From density inequalities to an energy bound: Bi²⁶⁺

The bismuth ion Bi²⁶⁺ has 57 electrons and a fixed nucleus, with H = Σᵢ(−½∇ᵢ² − 83/rᵢ) + W (continuum, nonrelativistic, atomic units), where W sums 1/rᵢⱼ over 1596 pairs. A state with density ρ has kinetic energy T ≥ K∫ρ^(5/3) with K = 2.235 (Lieb–Thirring, with Frank, Hundertmark, Jex and Nam's constant), and ⟨W⟩ ≥ D(ρ) − C∫ρ^(4/3) with C = 1.68 (Lieb–Oxford), where D is the Hartree energy. Use them to bound Bi²⁶⁺'s lowest energy E.

Bounds are rounded outwards (lower ones down, upper ones up). Gaps and percentages come from the printed numbers.

The Hartree–Fock determinant [Kr] 4d¹⁰ 4f¹¹ ⁴I° gives E ≤ −19801. It has T = 19801 against K∫ρ^(5/3) = 14685, and a repulsion 339 below its Hartree energy against the allowance C∫ρ^(4/3) = 739 (ρ spherically averaged). So Lieb–Thirring gives away 5116, or 26% of T, and Lieb–Oxford 400.

Without W, Lieb–Thirring gives E ≥ −1.471 × 83² × 57^(1/3) ≥ −39000, where the exact shells give −83²(2/2 + 8/8 + 18/18 + 29/32) ≥ −26911. To keep W, use D(ρ) ≥ ∫Vρ − D(σ), which drops D(ρ − σ) ≥ 0. Here σ is a sum of Gaussians of charges q and radii a, with the potential V = Σq erf(r/a)/r. Then E ≥ 57μ − D(σ) + ∫min[Kρ^(5/3) − Cρ^(4/3) − (83/r − V + μ)ρ], minimized over ρ at each point. With (q, a) = (0.9, 0.0062), (5.3, 0.029), (17.7, 0.093), (32.9, 0.26) and μ = −40, E ≥ −30327. That is still 3416 below the bare shells.

Instead, apply Lieb–Thirring only to a share ε of T, just to tame the concave term, and keep the rest exact. As f(ρ) = εKρ^(5/3) − Cρ^(4/3) ≥ −C²ρ/(4εK), that costs about εT + 57C²/(4εK) = 19801ε + 18.0/ε, which suggests ε ≈ 0.030. The full bound is best at ε = 0.029, which leaves 57 electrons in h = −0.4855∇² − 83/r + V − C²/(0.116K), a shift of about 10.9. Then (q, a) = (1.2, 0.01), (5, 0.041), (15.4, 0.11), (35.4, 0.33) gives D(σ) ≤ 6279.35 (the unrounded sum of self-energies near 57.4, 243, 860, 1515 and cross terms near 160, 189, 145, 740, 601, 1768) and, per electron, the lower bounds 1s² −3076.84, 2s² −547.03, 2p⁶ −527.71, 3s² −158.37, 3p⁶ −149.27, 3d¹⁰ −132.21, 4s² −62.32, 4p⁶ −58.34, 4d¹⁰ −51.03, 4f¹¹ −41.30, so E ≥ −14387.74 − 6279.35 ≥ −20668.

A better line under f is a tangent to its convex envelope g, taken at the local value of σ: f(ρ) ≥ g(σ) + g′(σ)(ρ − σ). For ε = 0.042, g = f above ρ = (C/(2εK))³ = 717, where the determinant has about 15 electrons. Now h = −0.479∇² − 83/r + V + g′(σ), with (q, a) = (0.14, 0.0052), (1.2, 0.012), (5.1, 0.043), (15.4, 0.11), (35.5, 0.33). The tables give its terms at a few radii (adding V's parts as rounded), and then its filled levels beside the unscreened ones.

r | σ | V | g′(σ)
0.01 | 79900 | 14 + 91 + 131 + 158 + 121 = 515 | 194
0.02 | 19200 | 7 + 59 + 125 + 156 + 121 = 468 | 52.2
0.05 | 4840 | 3 + 24 + 92 + 148 + 120 = 387 | 6.87
0.1 | 1120 | 1 + 12 + 51 + 123 + 118 = 305 | −6.39
0.2 | 199 | 0.7 + 6.0 + 25.5 + 76.2 + 108.0 = 216.4 | −7.52
0.5 | 17.9 | 0.3 + 2.4 + 10.2 + 30.8 + 68.7 = 112.4 | −7.52
1 | 0.0182 | 0.1 + 1.2 + 5.1 + 15.4 + 35.5 = 57.3 | −7.52

subshell | electrons | −83²/(1.916n²) | determinant's orbital energy | level ≥
1s | 2 | −3596 | −3028 | −2978.53
2s | 2 | −899 | −540 | −533.66
2p | 6 | −899 | −521 | −516.89
3s | 2 | −400 | −152 | −153.31
3p | 6 | −400 | −143 | −145.06
3d | 10 | −400 | −126 | −129.20
4s | 2 | −225 | −55.1 | −58.33
4p | 6 | −225 | −50.9 | −54.59
4d | 10 | −225 | −43.3 | −47.52
4f | 11 | −225 | −33.2 | −37.92

With D(σ) ≤ 6372.90 (the unrounded sum of self-energies near 1.50, 47.9, 241, 860, 1524 and cross terms near 14.5, 18.6, 22.1, 17.0, 155, 188, 146, 750, 614, 1773) and ∫[σg′(σ) − g(σ)] ≤ 215.36, E ≥ −13931.22 − 6372.90 − 215.36 ≥ −20520. Other shares, with σ refitted, give:

ε | constant shift: E ≥ | tangent: E ≥ | gain
0.01 | −21462 | −21458 | 4
0.02 | −20762 | −20722 | 40
0.08 | −21383 | −20650 | 733
0.2 | −24422 | −21325 | 3097

Evaluating each step in the determinant splits the gap (uncertified):

step | constant, ε = 0.029 | tangent, ε = 0.042
Lieb–Oxford | 400 | 400
Lieb–Thirring on εT | 148 | 215
replacing f by a line | 307 | 95
D(ρ − σ) | 1 | 2
the rest (orbital relaxation, mesh and rounding) | 11 | 7

The pointwise, constant and tangent bounds miss the determinant by 53%, 4.4% and 3.6% of its energy. In the last, Lieb–Oxford causes 56% of the gap. The bound −20520 closes 90% of the bare shells' gap. Onsager's smearing, which needs no share of T, gives the best bound, E ≥ −20124. The pointwise, constant and tangent bounds took 0.6, 1 and 7 seconds, but the constant one started from the σ of Onsager's bound, which took 5.